One electron on the bare nuclei of C₅H₅NS (SMILES Sc1cccnc1)

The 12 nuclei of C₅H₅NS are fixed by this idealized Z-matrix, in bohr and degrees:
S1
C2 S1 3.35
C3 C2 2.65 S1 121
C4 C3 2.65 C2 120 S1 180
C5 C4 2.6 C3 118 C2 0
N6 C5 2.55 C4 124 C3 0
C7 N6 2.55 C5 117 C4 0
H8 S1 2.55 C2 97 C3 −145
H9 C3 2.05 C2 121 S1 0
H10 C4 2.05 C3 121 C2 180
H11 C5 2.05 C4 121 C3 180
H12 C7 2.05 C2 121 S1 0
One nonrelativistic electron in ℝ³ has H = −½Δ − Σ Zᵢ/rᵢ in atomic units. We enclose the deepest levels of this ion, C₅H₅NS⁵⁷⁺.

Bounds are rounded outwards (lower ones down, upper ones up). Percentages come from the printed numbers.

Near a nucleus Z, the other 11 attract by Φ + U₁ + U₂ + …, where the multipole Uₗ has the angular mean square (Mₗrˡ)²/(2l+1), so M₁ is the field. Its 1s level should be near e = −Z²/2 − Φ. Distances are shown rounded, but all sums use them unrounded.
S1: Φ = 6/3.35 + 6/5.23 + 6/7.69 + 6/8.55 + 7/7.67 + 6/5.26 + 1/2.55 + 1/5.54 + 1/9.33 + 1/10.6 + 1/5.59 ≈ 7.427, so e ≈ −135.427. The fields, 0.53 from C2, 0.22 from C3, 0.22 from C7, 0.15 from H8 and 7 more, combine to M₁ = 1.27; M₂ = 0.238 and M₃ = 0.067.

Cutting space into disjoint balls and their exterior, with Neumann conditions, lowers every level. For a nucleus alone in a ball of radius d, the slopes of hydrogen's regular s and p solutions at Zd give floors, in units of Z²: S (d = 0.9) has its first two levels above −0.501×256 and −0.127×256; N (d = 0.7) has no level under −0.508×49; C (d = 0.7) has no level under −0.522×36; H (d = 0.6) has no level under −2.557. In S1's ball the others attract by at most Σ Z/(distance − 0.9) ≈ 6/2.45 + 6/4.33 + 6/6.79 + 6/7.65 + 7/6.77 + 6/4.36 + 1/1.65 + 1/4.64 + 1/8.43 + 1/9.69 + 1/4.69, which rounds up to 9.2. The exterior's potential is harmonic, so it is lowest on some ball's surface. For each ball, here are that attraction, the floors under its first two levels, and the floor under the potential on its surface.
ball | others | first | second | surface
S1 | 9.2 | −137.5 | −41.8 | −27.0
C2 | 18.1 | −36.9 | – | −26.7
C3 | 16.0 | −34.8 | – | −24.6
C4 | 14.9 | −33.7 | – | −23.5
C5 | 15.1 | −33.9 | – | −23.7
N6 | 14.3 | −39.2 | – | −24.3
C7 | 16.5 | −35.3 | – | −25.1
H8 (the worst H) | 15.0 | −17.6 | – | −16.7
So at most one level lies under ρ = −41.8, set by S1's second level, and the ground energy is at least −137.5, against −1682 for the united atom. The balls tried give no ρ a full hartree above the 1s levels of C and N, so those aren't enclosed.

With that count, Temple's lower bound lies about σ²/(−41.8 − e) under the energy of a trial function with variance σ². A plain 1s has σ² ≈ M₁²/Z² + 9M₂²/2Z⁴ + 45M₃²/Z⁶. The factor 1 + Σ Uₗ(1/(lZ²) + r/((l+1)Z)), over l ≤ L, cancels those multipoles and gains about 9M₁²/4Z⁴ + 15M₂²/2Z⁶ + 525M₃²/8Z⁸.
S1: σ² ≈ 1.27²/256 + 0.238²/14564 + 0.067²/372827 ≈ 0.0063, and with every remainder bounded it is at most 0.0064, costing 0.0064/93.6 = 6.8×10⁻⁵. Polarizing gains 5.5×10⁻⁵ + 2.5×10⁻⁸ + 6.9×10⁻¹¹, and leaves σ² ≤ 4.3×10⁻⁶, 3.6×10⁻⁸, 2.3×10⁻⁸ for L = 1, 2, 3.

Temple's and Ritz's bounds take 0.1 s of interval arithmetic. The table has the level's enclosure without polarization, its widths before rounding as L grows, and the best enclosure.
level | near | L=0 | widths at L=1, 2, 3 | best | width/Φ
1 | S1 | [−135.426587, −135.426518] | 5×10⁻⁸, 4×10⁻¹⁰, 2×10⁻¹⁰ | [−135.426574436, −135.426574435] | 1×10⁻⁸%

To more digits S1's e is in [−135.4265187, −135.4265186], so level 1 lies between 5.57×10⁻⁵ and 5.59×10⁻⁵ below it. The balls' −137.5 was 1.5% too low.